A two-dimensional exciton moving across a magnetic field

An electron and a hole with mass ratio m_h/m_e = 1 have pseudomomentum K = 1 across a field B = 1, which puts their guiding centres K/B = 1 apart. In units with reduced mass and Coulomb coupling 1, their relative motion has H = ½p² + 0.125(x − 1)² + 0.125y² − 1/r. Enclose E, the lowest level with even parity under y → −y, in the 2D continuum.

Bounds, including intermediate ones, are rounded outwards (lower ones down, upper ones up), and each ε up to which W ≥ 0 is proved is rounded down. Gaps and percentages come from the printed numbers.

Expanded, H = H₀ − 1/r with H₀ = ½p² + 0.125r² − 0.25x + 0.125. Its normal modes have Ω = 0.5 along x; Ω = 0.5 along y. So its spectrum in the sector starts at E₀ = 0.5.

Dropping the harmonic terms leaves the Coulomb level n = 1/2, so E ≥ −2. Giving 0.49p² to the attraction puts its level n = 1/2 at −2/0.98. Then H₀ − 0.49p² starts at 0.5·√0.02 ≥ 0.070. Together, E ≥ −1.971. From above, the trial function e^(−λr) with n, abs(m) = 1/2, 0 has ⟨H⟩ = 0.5λ² − 2λ + 0.125 + 0.1875/λ², and λ = 2 gives E ≤ −1.828.

To prove E ≥ ε, show that H − ε has no negative eigenvalue. For a share t of the kinetic energy, write H − ε = [t(p² + λ²)/2 − 1/r] + W. The bracket is diagonal in the Sturmians, which are Coulomb functions with the common exponent λ and ⟨1/r⟩ = 1. Its entries are tλn − 1, with n = radial nodes + |m| + ½, so only the first few are negative. If W ≥ 0, then W ≥ WP(PWP)⁻¹PW for any projector P (Aronszajn), and with P on a few Sturmians that leaves a finite matrix. For one function φ, with w = ⟨s, Wφ⟩ on each Sturmian s, the determinant changes sign, so that one negative eigenvalue is lifted, if ⟨φ, Wφ⟩ + Σw²/(tλn − 1) < 0. Sturmians left out of a table have w = 0.

Take t = 0.84, λ = 2.2 and ε = −1.836. Then H₀ − 0.42p² starts at 0.5·√0.16 ≥ 0.20000. That is at least ε + tλ²/2 = 0.1968, so W ≥ 0. For the single Sturmian φ with n, abs(m) = 1/2, 0,
  Wφ = [0.176/r − 0.459 + 0.125r² − 0.25x]φ.
The table has each operator's element between s and φ at λ = 1. By scaling, w is their sum with the weights −0.459/2.2 ≈ −0.208636, 0.125/2.2³ ≈ 0.0117393 and −0.25/2.2² ≈ −0.0516529, plus 0.176 for s = φ.
s (n, abs(m)) | overlap | r² | x | w | tλn − 1 | w²/(tλn − 1)
1/2, 0 | 1/2 | 3/4 | 0 | 0.080486 | −0.076 | −0.085237
3/2, 0 | −1/2 | −9/4 | 0 | 0.077905 | 1.772 | 0.0034251
3/2, 1 | 0 | 0 | 3/4 | −0.038740 | 1.772 | 8.4695e-4
5/2, 0 | 0 | 9/4 | 0 | 0.026413 | 3.62 | 1.93e-4
5/2, 1 | 0 | 0 | −√3/4 | 0.022366 | 3.62 | 1.38e-4
7/2, 0 | 0 | −3/4 | 0 | −0.0088045 | 5.468 | 1.42e-5
The last column and ⟨φ, Wφ⟩ = 0.080486 add up to −1.3e-4 < 0. That lifts the bracket's only negative entry, so E ≥ −1.836.

Now P takes all Sturmians with n ≤ N. The upper bound is Rayleigh–Ritz's in the same shells, with its own λ, and both are checked in interval arithmetic.
N | functions | λ | t | lower | upper | gap/binding | seconds, given λ
1/2 | 1 | 2.1 | 0.9 | −1.83497 | −1.8281 | 0.0029 | 0.02
3/2 | 3 | 1.8 | 0.99997 | −1.834438 | −1.83417 | 1.1e-4 | 0.03
5/2 | 6 | 2.1 | 0.902 | −1.8344108 | −1.834341 | 3.0e-5 | 0.02
9/2 | 15 | 2.1 | 0.9 | −1.83440274 | −1.83440208 | 2.8e-7 | 0.02
The binding energy obeys 2.33440208 ≤ E₀ − E ≤ 2.33440274, and relative gaps use its lower end. The earlier lower bounds fall short of the best upper one by 7.1% (free atom), 5.9% (shared kinetic energy) and 0.068% (one-function projection).

Perturbation theory from −2 adds 11/64 at first order, and −0.002426 (|m| = 0) and −0.005127 (|m| = 1) at second order. Its total, −1.83568, is below the best lower bound by 0.055% of the binding energy.

At N = 5/2 and λ = 2.1, a small t leaves more Sturmians with tλn < 1, and a large t makes W ≥ 0 fail sooner:
t | 1/(tλ) | W ≥ 0 is proved up to ε = | lower
0.09 | 5.29 | 0.278 | none found
0.2 | 2.38 | 0.006 | −1.83521
0.5 | 0.952 | −0.749 | −1.834498
0.902 | 0.528 | −1.833 | −1.8344108
0.95 | 0.501 | −1.983 | −1.983

The best Ritz function's moments (uncertified), with the first trial's in brackets, are ⟨1/r⟩ ≈ 4.07 (4.00), ⟨x²⟩ ≈ 0.177 (0.188), ⟨y²⟩ ≈ 0.174 (0.188) and ⟨x⟩ ≈ 0.0342 (0). The weights of abs(m) = 0, 1 and 2 are 0.99822, 0.00177 and 4.6e-6.

Other levels, bounded the same way:
sector | level | lower | upper | level − E ≥ | ≤
odd in y | 1 | 0.3571 | 0.3572 | 2.1915 | 2.1917

The sector's lowest level of H + gx is concave in g, and its slope is the mean ⟨x⟩. So the chords between lower bounds at ±g and E ≤ −1.83440208 enclose that mean.
g | lower at g | lower at −g | mean ≥ | ≤
0.07 | −1.83235053 | −1.83714920 | 0.0293 | 0.0393
0.007 | −1.83416662 | −1.83464579 | 0.0336 | 0.0349
0.0008 | −1.83437540 | −1.83443017 | 0.0333 | 0.0352
The exciton's velocity is dE/dK = 0.25·(1 − ⟨x⟩), so 0.24127 ≤ dE/dK ≤ 0.24160, against 0.25 without the field.